The head of the 2 ← 0 band of ¹⁶O¹⁹F⁻

For the ¹Σ⁺ state of ¹⁶O¹⁹F⁻, let ρ = r/(1.522 Å) > 0 be the scaled bond length and z = 1 − 1/ρ. At rotational quantum number J, in cm⁻¹,

H_J = 0.838(−d²/dρ² + J(J + 1)/ρ²) + V, V = 182400z² − 163000z³ − 209000z⁴ − 224000z⁵ + 2400000z⁶.

The constant B = 0.838 belongs to the reduced mass 8.6839 u. V was fitted to CCSD(T)/def2-TZVPPD energies from 1.28 to 1.96 Å (rms error 5 cm⁻¹ about its unrounded minimum) and made to keep a single well outside that range; the rounded numbers define H_J.

Its eigenvalues are E(v, J), v = 0, 1, …. The R branch has lines R(J) = E(2, J + 1) − E(0, J). Find a J at which they stop rising and turn back, and prove it. All claims are about this model, not about experiment.

Bounds, including derived ones, are rounded outwards (lower ones down, upper ones up). Widths come from the rounded bounds, not all of which are printed.

An uncertified grid solution has rotational constants B₀ = 0.83286 and B₂ = 0.81198. With m = J + 1 the lines are then near 1519.50 + 1.64484m − 0.02088m², highest at J ≈ 38.4. The centrifugal term −4Dm³, with D = 0.838²/182400 = 3.85×10⁻⁶, moves this to 36.8, and the grid's own lines peak at J = 37. A proof needs opposite signs for

R(37) − R(36) = E(2, 38) − E(2, 37) − E(0, 37) + E(0, 36),
R(38) − R(37) = E(2, 39) − E(2, 38) − E(0, 38) + E(0, 37).

Upper bounds alone decide neither. Sharp lower bounds up to v = 2 need a rough one on v = 3. Sturm's theorem gives V ≥ 126000z² on z < 1. This Kratzer potential has the exact levels 126000·(1 − g/n²), with g = 126000/0.838 = 150357.995 and n = v + ½ + √(g + (J + ½)²). Hence E(3, 36) ≥ 3321.4 (n = 392.974319), E(3, 37) ≥ 3380.7 (n = 393.069307), E(3, 38) ≥ 3441.5 (n = 393.166839) and E(3, 39) ≥ 3503.9 (n = 393.266911).

At J = 38, the 3 functions ρ^(456.2 + k) exp(−448ρ), k = 0, 1, 2, have Ritz values θ = 1614.94, 2366.94, 3104.26, rounded up. The residuals (H − θᵢ)φᵢ of the Ritz vectors have the Gram matrix

G ≈ [229.6, −90.27, 19.86; −90.27, 922.2, −322.1; 19.86, −322.1, 2183].

The distances to 3441.5 are d = 1827, 1075, 337.2. Lehmann's lower bounds are the eigenvalues of the matrix form of Temple's formula,

θᵢδᵢⱼ − Gᵢⱼ/√(dᵢdⱼ) ≈ [1614.81, 0.06, −0.03; 0.06, 2366.08, 0.54; −0.03, 0.54, 3097.79],

namely E(0, 38) ≥ 1614.81, E(1, 38) ≥ 2366.07 and E(2, 38) ≥ 3097.78.

The table's first two rows take their upper bounds from ρ^456.2 to ρ^458.2, times exp(−448ρ), and each later row adds one power at either end. Widths of enclosures are relative to 2B = 1.676, the spacing of lines near the band's origin. Bounds that are not printed are kept to 7 decimals. Lehmann's times leave out optimizing the Kratzer potential and the exponents.

lower bounds | width of E(0, 38) | width of E(2, 38) | R(37) − R(36) | R(38) − R(37) | time
Kratzer | 3900% | 17200% | [−354, 355] | [−354, 354] | 200 ms
Lehmann, 3 functions | 7.8% | 387% | [−7, 7] | [−7, 7] | 20 ms
Lehmann, 5 functions | 0.0060% | 370% | [−7, 7] | [−7, 7] | 30 ms
Lehmann, 7 functions | 0.00010% | 0.62% | [−0.010, 0.012] | [−0.057, −0.035] | 30 ms
Lehmann, 9 functions | 6.0×10⁻⁶% | 0.061% | [−0.0003, 0.0018] | [−0.0468, −0.0445] | 40 ms
Lehmann, 11 functions | 6.0×10⁻⁶% | 0.00055% | [0.000786, 0.000805] | [−0.045578, −0.045557] | 40 ms
Lehmann, 13 functions | 6.0×10⁻⁶% | 1.8×10⁻⁵% | [0.0007954, 0.0007962] | [−0.0455675, −0.0455666] | 50 ms

Both signs are first decided with 11 functions. The last row gives

J | E(0, J) | E(2, J + 1) | R(J)
36 | [1491.5414271, 1491.5414272] | [3042.4229156, 3042.4229159] | [1550.8814884, 1550.8814888]
37 | [1552.3905275, 1552.3905276] | [3103.2728118, 3103.2728121] | [1550.8822842, 1550.8822846]
38 | [1614.8401731, 1614.8401732] | [3165.6768903, 3165.6768907] | [1550.8367171, 1550.8367176]

So the R branch of ¹⁶O¹⁹F⁻ turns back at J = 37, about 31.4 cm⁻¹ above the band's origin. The rigid estimate 38.4 is 1 line too late, and the corrected one, 36.8, names the right line.

Gaps and ratios use the printed bounds unless stated. Intermediate decimals and uncertified values are each rounded from full precision, but the formula for the lines and both estimates of J use the printed constants.